Delsarte–Yudin bounds for 120 particles on the sphere S³ with the softened repulsion 1/(r² + 0.4)^(3/2)

N = 120 classical particles lie on the unit sphere in ℝ⁴, and r is the chord between two. The energy E sums 1/(r² + 0.4)^(3/2) over all 7140 pairs, and E₀ is its minimum.

Bounds are rounded outwards (lower ones down, upper ones up). Gaps come from the printed bounds.

With t = x·y = 1 − r²/2, a pair has f(t) = 1/(2.4 − 2t)^(3/2). The zonal polynomials of S³ are P₁ = t, P₂ = (4t² − 1)/3, P₃ = 2t³ − t, P₄ = (16t⁴ − 12t² + 1)/5, P₅ = (16t⁵ − 16t³ + 3t)/3, P₆ = (64t⁶ − 80t⁴ + 24t² − 1)/7, P₇ = 16t⁷ − 24t⁵ + 10t³ − t, … By the addition theorem, each structure factor S_k = 1 + (1/60) Σ_pairs P_k(t) is a sum of squares. For h = Σ c_k P_k,
E = 7200 c₀ − 60 h(1) + Σ_pairs (f − h) + 60 Σ_(k≥1) c_k S_k,
so E₀ ≥ 7200 c₀ − 60 h(1) if h ≤ f and c₁, c₂, … ≥ 0.

Where should h touch f? The uniform moments are ⟨t^j⟩ = 0, 1/4, 0, 1/8, 0, 5/64, 0, 7/128, 0, … If S₁ to S_m vanished, a particle's 119 partners would have Σ t^j = 120⟨t^j⟩ − 1 = −1, 29, −1, 14, −1, 67/8, −1, 89/16, −1, … up to j = m. Rule m, the Gauss or Radau quadrature for these sums, puts w partners at each root t of a polynomial. As f's derivatives are nonnegative, its Hermite interpolant there is an h ≤ f. Each has c_k ≥ 0, and proves E₀ ≥ 60 Σ w f. The last column is the rule's own 1 + Σ w P_(m+1)(t), which no real configuration can make negative. The table skips some m, and its entries are calculated from the unrounded t and w.
m | polynomial | t (w) | f(t) | lower bound | S_(m+1)
1 | 119t + 1 | −0.008 (119) | 0.2662 | 1900 | −39
2 | (t + 1)(59t − 14) | −1 (23.63), 0.237 (95.37) | 0.1083, 0.3743 | 2295 | −43
3 | 115t² + 3t − 28 | −0.507 (58.94), 0.481 (60.06) | 0.1586, 0.5794 | 2648 | −22
4 | (t + 1)(84t² − 25t − 14) | −1 (8.37), −2/7 (65.78), 7/12 (44.85) | 0.1083, 0.1952, 0.7301 | 2789 | −24
6 | (t + 1)(40t³ − 12t² − 15t + 2) | −1 (3.86), −0.549 (38.68), 0.126 (52.25), 0.723 (24.21) | 0.1083, 0.1529, 0.3176, 1.073 | 2934.8 | −15
7 | 72t⁴ + 8t³ − 51t² − 3t + 4 | −0.815 (15.85), −0.330 (41.81), 0.271 (42.84), 0.763 (18.51) | 0.1236, 0.1868, 0.3945, 1.225 | 2960.9 | −9.6
9 | 1040t⁵ + 240t⁴ − 944t³ − 144t² + 159t + 9 | −0.874 (9.15), −0.529 (27.77), −0.055 (38.04), 0.427 (30.69), 0.800 (13.35) | 0.1184, 0.1555, 0.2515, 0.5197, 1.399 | 2975.50 | −4.9
10 | (t + 1)(1200t⁵ − 80t⁴ − 1000t³ + 48t² + 150t − 3) | −1 (1.13), −0.792 (13.75), −0.428 (29.03), 0.020 (35.07), 0.460 (27.54), 0.806 (12.48) | 0.1083, 0.1258, 0.1703, 0.2758, 0.5551, 1.430 | 2976.757 | −1.9
11 | 232t⁶ + 168t⁵ − 220t⁴ − 140t³ + 45t² + 21t − 1 | −0.936 (3.6), −0.727 (14.88), −0.381 (28.09), 0.044 (33.48), 0.468 (26.64), 0.807 (12.31) | 0.1133, 0.1322, 0.1778, 0.2845, 0.5643, 1.436 | 2976.930 | 6.4
At m = 12, the rule has a root outside (−1, 1). Rule 11 has S₁₃ = 8.0, S₁₄ = −5.6, S₁₅ = −2.2, S₁₆ = 2.5, S₁₇ = −0.051.

For an explicit h of degree 6, round the nodes to −1, −0.5, −0.5, 0.1, 0.1, 0.7, 0.7 (doubled where h is tangent). Calculated unrounded and shown to 5 decimals, f's divided differences are
order 0: 0.10835, 0.15951, 0.15951, 0.30645, 0.30645, 1, 1
order 1: 0.10232, 0.14074, 0.24491, 0.41789, 1.15591, 3
order 2: 0.07685, 0.17362, 0.2883, 1.23003, 3.07348
order 3: 0.08797, 0.19114, 0.78477, 3.07243
order 4: 0.09379, 0.49469, 1.90638
order 5: 0.23582, 1.17641
order 6: 0.55329
h = 0.10835 + 0.10232(t + 1) + 0.07685(t + 1)(t + 0.5) + 0.08797(t + 1)(t + 0.5)² + 0.09379(t + 1)(t + 0.5)²(t − 0.1) + 0.23582(t + 1)(t + 0.5)²(t − 0.1)² + 0.55329(t + 1)(t + 0.5)²(t − 0.1)²(t − 0.7)
= 0.26836 + 0.34634t + 0.32749t² + 0.14697t³ + 0.29696t⁴ + 0.84444t⁵ + 0.55329t⁶
= 0.43058 + 0.68371 P₁ + 0.64608 P₂ + 0.4957 P₃ + 0.30893 P₄ + 0.15833 P₅ + 0.06052 P₆.
Here f − h = (t + 1)(t + 0.5)²(t − 0.1)²(t − 0.7)² f⁽⁷⁾(ξ)/5040 ≥ 0, h(1) = 2.78385 and E₀ ≥ 2933.

Rule 11 violates S₁₄ ≥ 0. Linear programs go further, with h ≤ f proved in interval arithmetic.
degree | k > 11 held at S_k ≈ 0 | nearest shells t (w) with w ≥ 0.01, uncertified | lower bound | next S_k ≤ −0.002 (k ≤ 32) | seconds
14 | 14 | 0.054 (32.42), 0.47 (26.37), 0.807 (12.28) | 2976.955 | S₁₅ = −6.5 | 0.08
15 | 14, 15 | 0.098 (25.7), 0.475 (25.47), 0.808 (12.2) | 2977.0050 | S₁₆ = −4.4 | 0.08
16 | 14, 15, 16 | 0.204 (13.97), 0.485 (23.54), 0.809 (12.1) | 2977.0536 | S₁₇ = −2.5 | 0.09
17 | 13, 14, 15, 16, 17 | 0.309 (12), 0.5 (20), 0.809 (12) | 2977.089046 | – | 0.09

The best of 1000 numerical descents has, numerically, the same distances around every particle. Its pairs lie at t = −1 (×60), −0.809 (×720), −1/2 (×1200), −0.309 (×720), 0 (×1800), 0.309 (×720), 1/2 (×1200), 0.809 (×720), where f = 0.1083, 0.1242, 0.1595, 0.1907, 0.2690, 0.4204, 0.6037, 1.446 (at the unrounded t). Its verified energy gives 2977.089046 ≤ E₀ ≤ 2977.089047. Random positions average 3179.8, so the correlation energy (the amount that the upper bound saves) is 202.7. Relative to the correlation energy, the gap is 531% at degree 1, 337% at 2, 162% at 3, 93% at 4, 21% at 6, 8.0% at 7, 0.78% at 9, 0.16% at 10, 0.078% at 11, 0.066% at 14, 0.041% at 15, 0.017% at 16 and under 10⁻⁵% at 17.

This configuration is thus optimal to the accuracy shown. Numerically it has S₁ = 0, S₂ = 0, S₃ = 0, S₄ = 0, S₅ = 0, S₆ = 0, S₇ = 0, S₈ = 0, S₉ = 0, S₁₀ = 0, S₁₁ = 0, S₁₂ = 9.23, S₁₃ = 0, S₁₄ = 0, S₁₅ = 0, S₁₆ = 0, S₁₇ = 0, S₁₈ = 0, S₁₉ = 0.